How much charge puts ClLi¹⁹⁺'s 4fφ level at −12.5?

An electron in ℝ³ has H = −½Δ − λ(17/r_A + 3/r_B) in atomic units, with A and B fixed 0.6 apart. 4fφ is the lowest level with axial angular momentum 3. We enclose the coupling λ at which its energy is −12.5.

Bounds are rounded outwards (lower ones down, upper ones up), and the denominator ⟨P·WP⟩ is rounded down. Gaps come from the printed bounds.

Put ξ = (r_A+r_B)/0.6, η = (r_B−r_A)/0.6 and ψ = (x+iy)³e^(−1.5ξ)P(ξ,η), with AB along z. Times 2r_Ar_B, the equation becomes LP = λWP, with W = 12ξ + 8.4η ≥ 3.6 and
LP = −(ξ²−1)(P_ξξ − 3P_ξ) − 8ξ(P_ξ − 1.5P) − (1−η²)(P_ηη − 2.25P) + 8ηP_η.
L is symmetric for the weight [(ξ²−1)(1−η²)]³e^(−3ξ), under which ξ and η are independent, with ⟨ξ⟩ = 392/141, ⟨ξ²⟩ = 3559/423, ⟨η²⟩ = 1/9, ⟨η⁴⟩ = 1/33, ⟨η⁶⟩ = 5/429, ⟨η⁸⟩ = 7/1287 and ⟨η¹⁰⟩ = 7/2431.

λ is the lowest eigenvalue of this problem, and Temple's bound needs a floor ρ under the second. The values of 1/λ are the eigenvalues of the attraction relative to −½Δ + 12.5. For one charge Z they are (1/5)Z times 1/4 (once), 1/5, 1/6, …, from hydrogen's levels at m = 3. By Weyl's inequality, the sum's second is at most A's second plus B's first. So 1/λ₂ ≤ (17/5)(1/5) + (3/5)(1/4), and ρ = 100/83 will do. Adding the two top ones already gives λ ≥ 1.

L acts as
L(1) = 2.25 + 12ξ − 2.25η²,
L(η) = 10.25η + 12ξη − 2.25η³,
L(η²) = −2 + 20.25η² + 12ξη² − 2.25η⁴,
L(η³) = −6η + 32.25η³ + 12ξη³ − 2.25η⁵,
so P = 7 + 8η + 5η² + 2η³ has LP = 5.75 + 84ξ + 70η + 96ξη + 85.5η² + 60ξη² + 46.5η³ + 24ξη³ − 11.25η⁴ − 4.5η⁵ and WP = 84ξ + 58.8η + 96ξη + 67.2η² + 60ξη² + 42η³ + 24ξη³ + 16.8η⁴.
Then ⟨P·LP⟩/⟨P·WP⟩ ≈ 2388.832/2324.604, the mean, is between 1.02762 and 1.02763, so λ ≤ 1.02763. The residual f = LP − 1.03WP is
5.75 − 2.52ξ + 9.436η − 2.88ξη + 16.284η² − 1.8ξη² + 3.24η³ − 0.72ξη³ − 28.554η⁴ − 4.5η⁵.
Averaged over η, f² is about 56.329 − 43.350ξ + 8.5099ξ², and its exact coefficients give ⟨f²⟩ ≤ 7.42. The variance is at most ⟨f²/W⟩/⟨P·WP⟩, and W ≥ 3.6 puts that under 7.42/(3.6×2324.604) ≤ 0.000887. Temple's bound, mean − variance/(ρ − mean), is λ ≥ 1.02762 − 0.000887/(100/83 − 1.02763) ≥ 1.0226.

Goerisch's device recovers what W ≥ 3.6 wastes: for any polynomial w, ⟨f²/W⟩ ≤ 2⟨fw⟩ − ⟨Ww²⟩ + ⟨(f−Ww)²⟩/3.6. From 2.07 at w = 0, the best w of degrees (0,1) in ξ and η gives 1.49 (λ ≥ 1.02400), (1,2) gives 0.471 (λ ≥ 1.02647), (1,4) gives 0.332 (λ ≥ 1.02681), (2,6) gives 0.213 (λ ≥ 1.02710) and (4,8) gives 0.190 (λ ≥ 1.02715).

At w = 0, dropping any term but the 7 from 7 + 8η + 5η² + 2η³ leaves [0.42, 1.06] without 8η, [0.88, 1.04] without 5η² and [1.013, 1.028] without 2η³.

Lehmann's method maximizes Temple's bound over all P of given degrees in ξ and η, still with ρ = 100/83. The small w has the same degrees as P, and the large w, which the gap refers to, one more in ξ and two more in η. Each row raises whichever degree turns out to help more.
degrees | λ ≥ (small w) | λ ≥ (large w) | λ ≤ | gap/λ | time
(0,0) | 0.538 | 0.987 | 1.060 | 7.1% | 1 ms
(0,1) | 0.9830 | 1.0211 | 1.0310 | 0.96% | 2 ms
(0,2) | 1.0199 | 1.0261 | 1.0278 | 0.17% | 3 ms
(0,3) | 1.02426 | 1.02687 | 1.02761 | 0.072% | 4 ms
(1,3) | 1.02695 | 1.02729 | 1.02741 | 0.012% | 10 ms
(2,3) | 1.027168 | 1.027346 | 1.027398 | 0.0051% | 20 ms
(2,4) | 1.027348 | 1.027379 | 1.027393 | 0.0014% | 40 ms
(3,4) | 1.0273781 | 1.0273882 | 1.0273916 | 0.00033% | 70 ms
(4,4) | 1.0273832 | 1.0273898 | 1.0273915 | 0.00017% | 0.1 s

By scaling, charges 17 and 3 at the distance 0.6λ have the energy (−12.5)/λ². By the virial theorem, distance times energy falls as they part, so ClLi¹⁹⁺ at 0.6 has 4fφ above (−12.5)/1.027389 ≥ −12.17.